Two-electron density-matrix bounds for the bromomethyl anion (H₂CBr⁻) with C–H1 at 2.2 Å, (4e, 4o)

The model geometry is Cs, with these bond lengths in Å: C–Br 2.11; each C–H 1.12. Angles: H1–C–H2 100°, H1–C–Br 96°. From there C–H1 is set to 2.2 Å, the pieces moving rigidly. H is the Coulomb Hamiltonian of 4 electrons in the 4 natural orbitals of a singlet CASSCF/cc-pVDZ solution, with 20 inner orbitals kept full. This finite model is defined by its integrals in double precision, and its lower bounds say nothing about the continuum.

Orbitals (main atomic weights):
1: σ(C–H2); C 2p 49%, H2 1s 45%
2: σ(C–H1); H1 1s 59%, C 2p 39%
3: σ*(C–H1); C 2p 57%, H1 1s 39%
4: σ*(C–H2); H2 1s 51%, C 2p 33%

The determinant Φ with occupations |2200⟩ lies at −2611.2074 hartree. E is H's lowest singlet eigenvalue, in millihartree (mEh) from there, and −E will be called the correlation energy. How closely does each positivity condition bound E, and what does it forbid?

Energy bounds are rounded outwards (lower ones down, upper ones up). The gaps and percentages that follow come from the printed numbers, and are rounded down where marked ≥.

⟨H⟩ is linear in the one- and two-electron density matrices (the moments), so its minimum under conditions that every state obeys is a lower bound, here certified in interval arithmetic. The minimizing moments are called the optimum. With annihilators a, occupations n = a†a and their total N, ⟨B†B⟩ ≥ 0 for any linear combination B of monomials aa (D), a†a† (Q) or a†a (G). For aaa (T1) or a†aa (T2), the three-electron terms cancel in ⟨B†B + BB†⟩ ≥ 0. The moments are spin-invariant, and obey the sum rules ⟨X(N − 4)⟩ = ⟨XS_z⟩ = 0 for X = 1 or a†a. So the 4 electrons form 3 singlet and 3 triplet pairs, as do the 4 holes. The 86 distinct moments fill blocks of these sizes.
operators | size
D, Q, spin 0 | 10
D, Q, spin 1 | 6
G, spin 0 | 16
G, spin 1 | 16
T1, spin 1/2 | 20
T1, spin 3/2 | 4
T2, spin 1/2 | 64
T2, spin 3/2 | 24

H couples Φ by V = 161 mEh to a function with occupations |2020⟩ that lies Δ = 370 above it, so those two alone reach about Δ/2 − √(V² + Δ²/4) = −60. Full CI (20 singlet functions) gives a state Ψ with the leading weights |2200⟩ 0.8686, |2020⟩ 0.1187, |0202⟩ 0.0091, |1111⟩ 0.0019, |0022⟩ 0.0013, |1021⟩ 0.0002 and occupations 1.977, 1.758, 0.243, 0.023. Ψ proves E ≤ −79.7691 and is numerically exact, so a lower bound's gap to that is its own slack. Among cheaper upper bounds, CISD (15 functions) gives −76.7 and CISDT (19 functions) gives −77.1.

In the ladder, Pauli caps each spin orbital at one electron. An eigenvalue is the least value of a condition's mean square over B with coefficients of norm 1, and the last column has those below −10⁻⁵ of the next two conditions, at each optimum.
conditions | E ≥ | gap | gap over −E | seconds | eigenvalues
D | −704 | 624.2309 | 783% | 0.01 | Q −1.0, G −2.0
D+Pauli | −704 | 624.2309 | 783% | 0.01 | Q −1.0, G −2.0
DQ | −122.5 | 42.7309 | 54% | 0.01 | G −0.27, T1 −0.13
DG | −82.23 | 2.4609 | 3.1% | 0.02 | Q −0.024, T1 −0.025
DQG | −81.539 | 1.7699 | 2.2% | 0.02 | T1 −0.0043, T2 −0.0078
DQG+T1 | −79.9031 | 0.1340 | 0.17% | 0.02 | T2 −0.0011
DQG+T2 | −79.7743 | 0.0052 | 0.0065% | 0.07 | –
DQG+T1+T2 | −79.7743 | 0.0052 | 0.0065% | 0.1 | –

The D+Pauli optimum violates Q, for example on orbital 1 [σ(C–H2)]. For B = a†₁↑a†₁↓, B†B = (1−n₁↑)(1−n₁↓) = 1 − n₁↑ − n₁↓ + n₁↑n₁↓ has the mean 0.011 in Ψ, but −0.988 in that optimum. In all, Q closes 93% of the D+Pauli gap. Imposing this inequality alone gives E ≥ −258.9, or 77% of the gain from Q.

The DQ optimum violates G, for example on orbitals 1 [σ(C–H2)], 2 [σ(C–H1)], 3 [σ*(C–H1)] and 4 [σ*(C–H2)]. Take B₁ = a†₃↑a₂↑, B₂ = a†₂↓a₃↓ and B₃ = a†₁↑a₄↑.
rounded mean of | Ψ | DQ
B₁†B₁ = n₂↑(1−n₃↑) = n₂↑ − n₂↑n₃↑ | 0.878 | 0.871
B₂†B₂ = (1−n₂↓)n₃↓ = n₃↓ − n₂↓n₃↓ | 0.121 | 0.129
B₃†B₃ = (1−n₁↑)n₄↑ = n₄↑ − n₁↑n₄↑ | 0.011 | 0.036
B₁†B₂ = a†₂↑a₃↑a†₂↓a₃↓ = a†₂↑a†₂↓a₃↓a₃↑ | −0.324 | −0.336
B₁†B₃ = a†₂↑a₃↑a†₁↑a₄↑ = −a†₁↑a†₂↑a₄↑a₃↑ | −0.007 | −0.165
B₂†B₃ = a†₃↓a₂↓a†₁↑a₄↑ = −a†₁↑a†₃↓a₄↑a₂↓ | 0.003 | −0.018
For B = B₁ + 2B₂ + 2B₃, the last column gives ⟨B†B⟩ = 0.871 + 4×0.129 + 4×0.036 − 4×0.336 − 4×0.165 − 8×0.018 = −0.617, against 0.106 in Ψ. In all, G closes 96% of the DQ gap. Imposing this 3×3 block alone gives E ≥ −102.2, or 50% of the gain from G.

The DG optimum violates Q, for example on orbitals 1 [σ(C–H2)], 2 [σ(C–H1)] and 3 [σ*(C–H1)]. Take B₁ = a†₃↑a†₃↓, B₂ = a†₂↑a†₂↓ and B₃ = a†₁↑a†₁↓.
rounded mean of | Ψ | DG
B₁†B₁ = (1−n₃↑)(1−n₃↓) = 1 − n₃↑ − n₃↓ + n₃↑n₃↓ | 0.878 | 0.876
B₂†B₂ = (1−n₂↑)(1−n₂↓) = 1 − n₂↑ − n₂↓ + n₂↑n₂↓ | 0.120 | 0.120
B₃†B₃ = (1−n₁↑)(1−n₁↓) = 1 − n₁↑ − n₁↓ + n₁↑n₁↓ | 0.011 | 0.011
B₁†B₂ = a₃↓a₃↑a†₂↑a†₂↓ = a†₂↑a†₂↓a₃↓a₃↑ | −0.324 | −0.325
B₁†B₃ = a₃↓a₃↑a†₁↑a†₁↓ = a†₁↑a†₁↓a₃↓a₃↑ | −0.010 | −0.050
B₂†B₃ = a₂↓a₂↑a†₁↑a†₁↓ = a†₁↑a†₁↓a₂↓a₂↑ | 0.004 | −0.004
For B = B₁ + 2B₂ + 2B₃, the last column gives ⟨B†B⟩ = 0.876 + 4×0.120 + 4×0.011 − 4×0.325 − 4×0.050 − 8×0.004 = −0.132, against 0.098 in Ψ. In all, Q closes 28% of the DG gap. Imposing this 3×3 block alone gives E ≥ −81.96, or 39% of the gain from Q. All of Q on these 3 orbitals gives E ≥ −81.724, or 73% of that gain.

The DQG optimum violates T1, for example on orbitals 1 [σ(C–H2)], 2 [σ(C–H1)], 3 [σ*(C–H1)] and 4 [σ*(C–H2)]. Take B₁ = a₄↑a₂↓a₂↑ and B₂ = a₃↑a₂↑a₁↓ (braces are anticommutators).
rounded mean of | Ψ | DQG
{B₁†, B₁} = n₂↑n₂↓n₄↑ + (1−n₂↑)(1−n₂↓)(1−n₄↑) = 1 − n₂↑ − n₂↓ − n₄↑ + n₂↑n₂↓ + n₂↑n₄↑ + n₂↓n₄↑ | 0.1280 | 0.1254
{B₂†, B₂} = n₁↓n₂↑n₃↑ + (1−n₁↓)(1−n₂↑)(1−n₃↑) | 0.0006 | 0.0000
{B₁†, B₂} = −[n₂↑ + (1−n₂↑)]a†₂↓a†₄↑a₃↑a₁↓ = −a†₂↓a†₄↑a₃↑a₁↓ | 0.0074 | 0.0146
In the last column B₂ has a mean square of about zero, which by Cauchy–Schwarz leaves no room for such a cross term. For B = B₁ − 6B₂, ⟨B†B + BB†⟩ = 0.1254 + 36×0.0000 − 12×0.0146 = −0.0498, against 0.0608 in Ψ. In all, T1 closes 92% of the DQG gap. Imposing this 2×2 block alone gives E ≥ −80.964, or 35% of the gain from T1.

The DQG optimum violates T2, for example on orbitals 1 [σ(C–H2)], 2 [σ(C–H1)], 3 [σ*(C–H1)] and 4 [σ*(C–H2)]. Take B₁ = a†₃↓a₄↑a₂↓ and B₂ = a†₃↓a₃↑a₁↓.
rounded mean of | Ψ | DQG
{B₁†, B₁} = n₂↓(1−n₃↓)n₄↑ + (1−n₂↓)n₃↓(1−n₄↑) = n₃↓ − n₂↓n₃↓ + n₂↓n₄↑ − n₃↓n₄↑ | 0.1280 | 0.1253
{B₂†, B₂} = n₁↓n₃↑(1−n₃↓) + (1−n₁↓)(1−n₃↑)n₃↓ | 0.0007 | 0.0000
{B₁†, B₂} = [(1−n₃↓) + n₃↓]a†₂↓a†₄↑a₃↑a₁↓ = a†₂↓a†₄↑a₃↑a₁↓ | −0.0074 | −0.0146
In the last column B₂ has a mean square of about zero, which by Cauchy–Schwarz leaves no room for such a cross term. For B = B₁ + 6B₂, ⟨B†B + BB†⟩ = 0.1253 + 36×0.0000 − 12×0.0146 = −0.0499, against 0.0644 in Ψ. In all, T2 closes 99.7% of the DQG gap. Imposing this 2×2 block alone gives E ≥ −81.235, or 17% of the gain from T2.

T2 closes 96% of the DQG+T1 gap. Its eigenvalue −0.0011 at that optimum belongs to B = 0.54 n₃↑a₂↑ + 0.52 n₃↓a₂↑ − 0.45 a†₂↓a₃↓a₃↑ − 0.31 n₂↓a₂↑ + 0.15 n₄↑a₂↑ + …

The optima's moments, here and above, are uncertified. In this selection, n with no arrow counts both spins.
rounded mean of | Ψ | DQG+T1+T2 | DQG+T1 | DQG | DQ
n₁ | 1.977 | 1.977 | 1.976 | 1.975 | 1.928
n₂ | 1.758 | 1.758 | 1.757 | 1.755 | 1.741
n₃ | 0.243 | 0.243 | 0.243 | 0.245 | 0.259
n₄ | 0.023 | 0.023 | 0.023 | 0.025 | 0.072
a†₃↑a†₃↓a₂↓a₂↑ | −0.324 | −0.324 | −0.325 | −0.326 | −0.336
a†₄↑a†₄↓a₁↓a₁↑ | −0.101 | −0.101 | −0.102 | −0.105 | −0.187
a†₃↑a†₃↓a₁↓a₁↑ | −0.010 | −0.010 | −0.010 | −0.030 | −0.013

So −79.7743 ≤ E ≤ −79.7691. CISD provably holds at least 76.7/81.539 ≥ 94.0% of the correlation energy by DQG, and 76.7/79.7743 ≥ 96.1% by DQG+T1+T2.